9 + 6 unequal charges on the sphere S² with the Yukawa repulsion exp(−2r)/r

15 classical particles lie on the unit sphere in ℝ³: 9 of kind A with charge q = 1 and 6 of kind B with charge q = 6. A pair at chord distance r has the energy qq′ times exp(−2r)/r. Enclose the lowest total energy E₀.

Bounds are rounded outwards (lower ones down, upper ones up). Unless stated otherwise, gaps come from the printed bounds.

Write exp(−2r)/r as f(t), with t = x·y = 1 − r²/2. The zonal polynomials of S² are P₁ = t, P₂ = (3t² − 1)/2, P₃ = (5t³ − 3t)/2, P₄ = (35t⁴ − 30t² + 3)/8, … By the addition theorem, Σ_ij z_i z_j P_k(t_ij) ≥ 0 for any weights z.

First take z = q. Then any h = Σ c_k P_k ≤ f with c₁, c₂, … ≥ 0 gives E₀ ≥ [2025c₀ − 225h(1)]/2, as Σq = 45 and Σq² = 225. That is the Delsarte–Yudin problem for M = 9 equal particles. If their low multipoles vanished, a particle's partners would have Σ t^j = M⟨t^j⟩ − 1, with the uniform average ⟨t^j⟩, that is −1, 2, −1, 0.8, … The best h of degree m touches f at the nodes t of their Gauss or Radau rule, with weights w, and proves 112.5 Σ w f. The table uses the unrounded t and w.
m | t (w) | f(t) | lower bound
1 | −1/8 (8) | 0.03319 | 29.8
2 | −1 (1.88), 1/7 (6.13) | 0.009158, 0.05568 | 40.2
3 | −0.690 (3.39), 0.290 (4.61) | 0.01376, 0.07739 | 45.40

A single h touches f at the same t for all pairs, whatever their charges. Instead give pairs of the kinds a and b their own h_ab = c_ab + Σ G_k[a, b] P_k ≤ f. If the matrices G_k are positive semidefinite, each multipole term T_k = ½ Σ_ij q_i q_j G_k[a_i, a_j] P_k(t_ij) is nonnegative, and E is a constant plus Σ_pairs qq′(f − h_ab) + Σ T_k. A certificate of degree 4, checked in interval arithmetic, is
h_AA = 0.11085 + 0.261 P₁ + 0.2561 P₂ + 0.2028 P₃ + 0.106 P₄
h_AB = 0.10064 + 0.182 P₁ + 0.1433 P₂ + 0.0741 P₃ + 0.0213 P₄
h_BB = 0.07975 + 0.127 P₁ + 0.0802 P₂ + 0.0284 P₃ + 0.0043 P₄
The G_k pass an exact positivity test, with determinants 2.3×10⁻⁵, 4.3×10⁻⁶, 0.00027, 2.1×10⁻⁶. The constant is qq′c_ab for each pair, less ½q² Σ_k G_k[a, a] for each particle:
E₀ ≥ 36 × 0.11085 + 324 × 0.10064 + 540 × 0.07975 − 4.5 × 0.8259 − 108 × 0.2399 = 50.03721.

Semidefinite programs give the best certificates. The middle columns are the dual optimum's nearest shell with at least 0.05 partners, as t (partners), and are uncertified.
degree | A around A | A around B | B around B | lower bound | seconds
1 | 0.059 (8) | −0.055 (9) | −0.178 (5) | 30.2 | 0.05
2 | 0.406 (7.18) | 0.246 (6.39) | 0.055 (4.01) | 41.4 | 0.07
4 | 0.737 (3.61) | 0.473 (4.15) | 0.159 (3.28) | 50.07 | 0.1
5 | 0.772 (2.77) | 0.492 (4.2) | 0.15 (3.26) | 50.65 | 0.1
6 | 0.786 (1.71) | 0.517 (4.49) | 0.158 (2.85) | 51.098 | 0.2
10 | 0.786 (1.1) | 0.54 (4.51) | 0.184 (2.23) | 51.494 | 0.5
18 | 0.786 (1.1) | 0.541 (4.51) | 0.182 (2.25) | 51.495 | 0.8

The best of 800 numerical descents (point group C1) has its nearest pairs in these ranges (up to four in a row).
pairs | t (partners) | energy of all such pairs
A around A | 0.83 to 0.76 (1.33), 0.68 (0.22), 0.45 (0.22), 0.31 to 0.3 (0.44) | 3.857
A around B | 0.59 to 0.49 (3.83), 0.43 (0.17), 0.1 to −0.05 (1), −0.12 (0.17) | 26.834
B around B | 0.23 to 0.09 (2.33), 0.03 (0.33), −0.2 (0.33), −0.3 (0.33) | 21.045
So 51.495 ≤ E₀ ≤ 51.736. Relative to the upper bound, the gap is 12% with a single h of degree 3, and with matrices 42% at degree 1, 20% at 2, 3.2% at 4, 2.1% at 5, 1.2% at 6, 0.47% at 10 and 0.47% at 18.

From unrounded values, the last gap comes from f − h on AB pairs (20%), T₅ (12%), f − h on BB pairs (10%), f − h on AA pairs (10%) and other terms, each no larger (48% in all). In the degree-18 certificate, the top eigenvectors of G₁, G₂, …, times the charges, weight a B 3.83, 3, 1.99, 0.93, −0.1, −0.98, −1.6, −1.8 times as much as an A, against the charge ratio 6.